Testing nine moments of four fermion modes

The c are fermion operators, and n = c†c. Does any state have these means?
  (a) ⟨n₂⟩ = 0.2, ⟨n₃⟩ = 0.32, ⟨n₄⟩ = 0.78, ⟨n₁n₂⟩ = 0, ⟨n₂n₃⟩ = 0.16, ⟨n₃n₄⟩ = 0, ⟨n₃c†₁c₂⟩ = 0.16, ⟨n₄c†₁c₂⟩ = 0.36, ⟨n₄c†₂c₃⟩ = 0
  (b) ⟨n₂⟩ = 0.96, ⟨n₃⟩ = 0.66, ⟨n₄⟩ = 0.12, ⟨n₁n₂⟩ = 0.16, ⟨n₂n₃⟩ = 0.46, ⟨n₃n₄⟩ = 0.04, ⟨n₃c†₁c₂⟩ = 0.34, ⟨n₄c†₁c₂⟩ = −0.16, ⟨n₄c†₂c₃⟩ = −0.14
  (c) ⟨n₂⟩ = 0.7, ⟨n₃⟩ = 0.26, ⟨n₄⟩ = 0.2, ⟨n₁n₂⟩ = 0.34, ⟨n₂n₃⟩ = 0, ⟨n₃n₄⟩ = 0.1, ⟨n₃c†₁c₂⟩ = 0, ⟨n₄c†₁c₂⟩ = −0.12, ⟨n₄c†₂c₃⟩ = −0.2
  (d) ⟨n₂⟩ = 0.85, ⟨n₃⟩ = 0.35, ⟨n₄⟩ = 0.8, ⟨n₁n₂⟩ = 0.5, ⟨n₂n₃⟩ = 0.05, ⟨n₃n₄⟩ = 0.25, ⟨n₃c†₁c₂⟩ = 0.05, ⟨n₄c†₁c₂⟩ = 0.5, ⟨n₄c†₂c₃⟩ = −0.2

(a) For A = x₁·c†₁c₂ + x₂·c†₂c₃ + x₃·n₃ + x₄·n₄ with real x, every state has ⟨A†A⟩ = xᵀMx ≥ 0 (the G condition). Here Mᵢⱼ is the real part of ⟨Oᵢ†Oⱼ⟩, for the operators O in A. The given means are real, so the adjoint of each operator has the same mean:
  M₁₁ = ⟨n₂⟩ − ⟨n₁n₂⟩; M₁₂ = 0; M₁₃ = ⟨n₃c†₁c₂⟩; M₁₄ = ⟨n₄c†₁c₂⟩
  M₂₂ = ⟨n₃⟩ − ⟨n₂n₃⟩; M₂₃ = 0; M₂₄ = ⟨n₄c†₂c₃⟩
  M₃₃ = ⟨n₃⟩; M₃₄ = ⟨n₃n₄⟩
  M₄₄ = ⟨n₄⟩
With the given numbers, M = [[0.2, 0, 0.16, 0.36], [0, 0.16, 0, 0], [0.16, 0, 0.32, 0], [0.36, 0, 0, 0.78]]. No principal 2 × 2 minor is negative. Completing squares,
  50xᵀMx = 8x₂² + 4(x₁ + 2x₃)² + 6(x₁ + 3x₄)² − 15x₄².

The squared forms are independent, so a negative coefficient makes xᵀMx negative for some x, and no state has these means. For example, A = −n₃ − n₄ + 2c†₁c₂ demands 4⟨n₂⟩ + ⟨n₃⟩ + ⟨n₄⟩ − 4⟨n₁n₂⟩ + 2⟨n₃n₄⟩ − 4⟨n₃c†₁c₂⟩ − 4⟨n₄c†₁c₂⟩ ≥ 0, but 4·0.2 + 0.32 + 0.78 − 4·0.16 − 4·0.36 = −0.18.

(b) With the given numbers, M = [[0.8, 0, 0.34, −0.16], [0, 0.2, 0, −0.14], [0.34, 0, 0.66, 0.04], [−0.16, −0.14, 0.04, 0.12]]. Completing squares,
  50xᵀMx = (1/10)(10x₂ − 7x₄)² + (1/110)(−80x₁ + 20x₃ + 11x₄)² + (1/3553)(347x₁ + 323x₃)² − (16819/323)x₁².

No state has these means: A = −n₃ + 3n₄ + c†₁c₂ + 2c†₂c₃ demands ⟨n₂⟩ + 5⟨n₃⟩ + 9⟨n₄⟩ − ⟨n₁n₂⟩ − 4⟨n₂n₃⟩ − 6⟨n₃n₄⟩ − 2⟨n₃c†₁c₂⟩ + 6⟨n₄c†₁c₂⟩ + 12⟨n₄c†₂c₃⟩ ≥ 0, but 0.96 + 5·0.66 + 9·0.12 − 0.16 − 4·0.46 − 6·0.04 − 2·0.34 + 6·(−0.16) + 12·(−0.14) = −0.22.

(c) With the given numbers, M = [[0.36, 0, 0, −0.12], [0, 0.26, 0, −0.2], [0, 0, 0.26, 0.1], [−0.12, −0.2, 0.1, 0.2]]. Completing squares,
  50xᵀMx = 2(3x₁ − x₄)² + (1/13)(13x₂ − 10x₄)² + (1/52)(65x₃ + 4x₄)² − (273/4)x₃².

No state has these means: A = −n₃ + 2n₄ + c†₁c₂ + 2c†₂c₃ demands ⟨n₂⟩ + 5⟨n₃⟩ + 4⟨n₄⟩ − ⟨n₁n₂⟩ − 4⟨n₂n₃⟩ − 4⟨n₃n₄⟩ − 2⟨n₃c†₁c₂⟩ + 4⟨n₄c†₁c₂⟩ + 8⟨n₄c†₂c₃⟩ ≥ 0, but 0.7 + 5·0.26 + 4·0.2 − 0.34 − 4·0.1 + 4·(−0.12) + 8·(−0.2) = −0.02.

(d) With the given numbers, M = [[0.35, 0, 0.05, 0.5], [0, 0.3, 0, −0.2], [0.05, 0, 0.35, 0.25], [0.5, −0.2, 0.25, 0.8]]. Completing squares,
  20xᵀMx = (2/3)(3x₂ − 2x₄)² + (1/7)(7x₁ + x₃ + 10x₄)² + (1/336)(48x₃ + 25x₄)² − (45/16)x₄².

No state has these means: A = n₃ − 2n₄ + 2c†₁c₂ − c†₂c₃ demands 4⟨n₂⟩ + 2⟨n₃⟩ + 4⟨n₄⟩ − 4⟨n₁n₂⟩ − ⟨n₂n₃⟩ − 4⟨n₃n₄⟩ + 4⟨n₃c†₁c₂⟩ − 8⟨n₄c†₁c₂⟩ + 4⟨n₄c†₂c₃⟩ ≥ 0, but 4·0.85 + 2·0.35 + 4·0.8 − 4·0.5 − 0.05 − 4·0.25 + 4·0.05 − 8·0.5 + 4·(−0.2) = −0.35.